Four electrons in a double well, in one dimension

Four electrons (ħ = m = 1) move in the continuum on the whole line, in the potential v(x) = −4 exp(−(x + 1.5)²) − 4 exp(−(x − 1.5)²). They have the softened Coulomb repulsion w(r) = 0.5/√(r² + 0.25). E is the lowest singlet, and E′ the lowest triplet.

Bounds, including those on v, orbital energies and Onsager's cost, are rounded outwards (lower ones down, upper ones up). Gaps and the percentage recovered come from the printed numbers.

Cutting the line at ±11 with Neumann conditions can only lower E, and v ≥ −0.001 outside. With one, two, three or four electrons out there, their repulsion dropped and the rest bounded as below, the energy is at least −7.342 − 0.001 = −7.343, −5.400 − 2 × 0.001 = −5.402, −2.814 − 3 × 0.001 = −2.817 or −4 × 0.001 = −0.004. So a lower bound for |x| < 11 holds on the whole line, up to −7.343.

Inside the cuts, orbitals 1 to 7 have energies of at least −2.814, −2.755, −1.006, −0.587, 0.010, 0.017, 0.094. Dropping w gives E ≥ −2 × 2.814 − 2 × 2.755 = −11.138.

Onsager: w is positive definite, so the four electrons with countercharges 1.6 and 1.6 at −1.5 and 1.5 have energy ≥ 0, self-terms included. In place of their repulsion, v gains 1.6w(|x + 1.5|) + 1.6w(|x − 1.5|), at a cost of ½(4 + 1.6² + 1.6²)w(0) + 2.56w(3) ≤ 4.981. The new levels inside the cuts give E ≥ −2 × 1.304 − 2 × 1.222 − 4.981 = −10.033, recovering 53% of w's effect (about 2.10).

A preliminary trial state gives E ≤ −9.03. Bazley's inequality w ≥ P[P(w + c)⁻¹P]⁻¹P − c holds for any projection P and shift c > 0. If P keeps the orbital products with energy under the cutoff −9.03 + 6c, all others stay at or above −9.03, and a finite matrix gives the bound. Projected singly, the pairs in the orbitals (1,1,2,2), even or odd under exchange, would trade means for harmonic means:
pair | number | ⟨w⟩ | 1/⟨1/(w + 0.1)⟩ − 0.1
(1,1) even | 1 | 0.441 | 0.297
(1,2) odd | 3 | 0.442 − 0.266 ≈ 0.176 | 0.169
(1,2) even | 1 | 0.442 + 0.266 ≈ 0.708 | 0.636
(2,2) even | 1 | 0.445 | 0.291
First order is about −11.138 + 0.441 + 3 × 0.176 + 0.708 + 0.445 ≈ −9.016. The cutoff −8.43 keeps five singlets and gives −9.160. The best trial state's main configurations in the first eight orbitals have these uncertified weights.
orbitals | energy | in that matrix's lowest state | in the best trial state (hard-wall orbitals)
(1,1,2,2) | −2 × 2.814 − 2 × 2.755 = −11.138 | 0.9958 | 0.9910
(1,1,2,4) | −2 × 2.814 − 2.755 − 0.587 = −8.970 | 0.0017 | 0.0029
(1,2,2,3) | −2.814 − 2 × 2.755 − 1.006 = −9.330 | 0.0025 | 0.0019
(1,2,3,4) | −2.814 − 2.755 − 1.006 − 0.587 = −7.162 | left out | 0.0007
(1,2,2,7) | −2.814 − 2 × 2.755 + 0.094 = −8.230 | left out | 0.0005
(2,2,3,3) | −2 × 2.755 − 2 × 1.006 = −7.522 | left out | 0.0003
all others | – | under 0.0005 | 0.0027

Rayleigh–Ritz with walls at ±11 gives upper bounds, and gaps are relative to w's effect, 2.10.
c | cutoff | Neumann states | lower | upper | gap | time
0.1 | −8.43 | 5 | −9.16 | −9.02 | 6.7% | 50 ms
0.3 | −7.23 | 26 | −9.100 | −9.028 | 3.4% | 80 ms
0.5 | −6.03 | 78 | −9.069 | −9.033 | 1.7% | 0.11 s
0.7 | −4.83 | 228 | −9.057 | −9.035 | 1.0% | 0.19 s
1 | −3.03 | 708 | −9.048 | −9.037 | 0.52% | 0.79 s
At the fixed cutoff −4.83, c = 0.035 gives −9.086, c = 0.35 gives −9.066, c = 0.7 gives −9.057 and c = 0.77 gives only the omitted states' −4.83 − 6 × 0.77 = −9.45. Altogether −9.048 ≤ E ≤ −9.037.

The same method encloses the other state.
state | bound without w (inside the cuts) | main orbitals and weight | lower | upper | minus E
lowest triplet | −9.389 | (1,1,2,3), 88% | −7.435 | −7.418 | [1.602, 1.630]

Other repulsions give:
w | E | E′ − E
0.05/√(r² + 0.25) | [−10.92361, −10.92331] | [1.74099, 1.74185]
0.125/√(r² + 0.25) | [−10.6076, −10.6060] | [1.7257, 1.7300]
0.25/√(r² + 0.25) | [−10.0842, −10.0797] | [1.6921, 1.7042]
0.75/√(r² + 0.25) | [−8.035, −8.007] | [1.167, 1.545]